Stability against breakup of charges (−1, +2, −1, −1) of masses (2, 1, 1, 1) in a plane

Four point charges move in a continuous plane, with H = Σ pᵢ²/2mᵢ + Σᵢ<ⱼ qᵢqⱼ/rᵢⱼ and ħ = 1. Particles 1 to 4 have charges −1, +2, −1, −1 and masses 2, 1, 1, 1. E is the bottom of the spectrum, at zero total momentum, with identical particles symmetric in space. Labels such as 12 name groups of particles. Is there a bound state, and by how much?

All bounds are rounded outwards (lower ones down, upper ones up), with T and the required −V rounded up. Percentages come from the printed numbers and, except the first trial function's, are rounded down.

By the HVZ theorem the continuum starts at the lowest breakup into two fragments. A trial energy proves binding only against lower bounds on those. A fragment with no attraction counts as 0, and a pair with attraction −g/r and ν = 1/mᵢ + 1/mⱼ has −2g²/ν. Triples are bounded below by a verified local energy (Barta) or by their pairs. Upper bounds come from Gaussians or from their own breakups. Rounded outwards:
12: g = 2, ν = 1.5, energy [−5.3334, −5.3333]
23, 24: g = 2, ν = 2, energy −4
123, 124: [−7.2127, −7.1806], at least 34% below its pair 12
234: [−6.0567, −6.0335], at least 50% below its pair 23

The breakups, up to symmetry, are:
fragments | their charges | energy
123 + 4 | 0, −1 | [−7.2127, −7.1806]
234 + 1 | 0, −1 | [−6.0567, −6.0335]
12 + 34 | +1, −2 | [−5.3334, −5.3333]
13 + 24 | −2, +1 | −4
134 + 2 | −3, +2 | 0
The lowest is 123 + 4.

A first trial function is exp(−Σ aᵢⱼrᵢⱼ²), with a₁₂ = 2.7, a₂₃ = a₂₄ = 0.23 and the rest zero. Its kinetic energy is Σaν ≈ (2.7 × 1.5 + 2 × 0.23 × 2) ≈ 4.97. Each ⟨1/r⟩ is √(2π/Ω), where Ω is the pair's resistance in a network of conductances aᵢⱼ: Ω₁₂ = 0.3704, Ω₁₃ = Ω₁₄ = 4.718, Ω₂₃ = Ω₂₄ = 4.348, Ω₃₄ = 8.696. The potential energy is −2 × 4.119 + 2 × 1.154 − 4 × 1.202 + 0.8500 ≈ −9.89. The total, about −4.92, is 32% short of −7.2127.

Sums of such Gaussians, symmetrized and with every aᵢⱼ locally optimized as a random search adds terms, under a growing cap on their widths, give in ball arithmetic the upper bounds U. Margins are relative, and rounded down.
Gaussians | U | margin below −7.2127 | below −7.1806 (no proof) | seconds
1 | −5.42 | −24.9% | −24.6% | 0.02
3 | −6.88 | −4.62% | −4.19% | 0.06
8 | −7.35 | 1.90% | 2.35% | 0.3
20 | −7.4868 | 3.80% | 4.26% | 1
60 | −7.5141 | 4.17% | 4.64% | 2.6
200 | −7.5165 | 4.21% | 4.67% | 12

U first passes −7.2127 with eight Gaussians. The system is bound, by at least 0.303. A separate splitting of H into triples gives E ≥ −8.055, so the binding energy is at most 0.875.

In the last trial state (⟨1/r⟩ is rounded so as to raise the energy, and ⟨r⟩ is uncertified):
pairs | qᵢqⱼ | ⟨1/r⟩ | ⟨r⟩ | ⟨r⟩ of the pair alone
12 | −2 | 4.7536 | 0.443 | 0.375
13, 14 | +1 | 1.7435 | 1.02 | –
23, 24 | −2 | 2.5484 | 0.927 | 0.500
34 | +1 | 1.1811 | 1.41 | –
Its potential energy is thus V ≤ −15.032, and its kinetic energy is found to be T ≤ 3.0034/m₁ + 4.1584/m₂ + 0.92829/m₃ + 0.92829/m₄. For other masses the same state, best dilated, gives E ≤ −V²/(4T). That proves binding if it's below each breakup whose fragments don't have opposite charges, since a 1/r tail binds any that do. For a fragment of three or more, lighter particles keep the lower bound, and ones f times as heavy at worst multiply it by f. For example:
change | T | E ≤ | those breakups ≥ | verdict
m₁ × 0.8 | 7.8922 | −7.157 | −7.213 (123 + 4) | undecided
m₁ × 1.25 | 7.2164 | −7.828 | −9.016 (123 + 4) | undecided
m₂ × 0.8 | 8.5563 | −6.602 | −7.213 (123 + 4) | undecided
m₂ × 1.25 | 6.6850 | −8.450 | −9.016 (123 + 4) | undecided
m₃ × 0.8 | 7.7488 | −7.290 | −7.213 (123 + 4) | bound
m₃ × 1.25 | 7.3311 | −7.705 | −9.016 (123 + 4) | undecided
m₃ and m₄ × 0.8 | 7.9809 | −7.078 | −7.213 (123 + 4) | undecided
m₃ and m₄ × 1.25 | 7.1454 | −7.905 | −9.016 (123 + 4) | undecided
At the original masses it's enough that −V ≥ 14.727 > √(4 × 7.5167 × 7.2127). The repulsions add up to at most 4.669 and can only raise thresholds, so they could all be 6.5% stronger.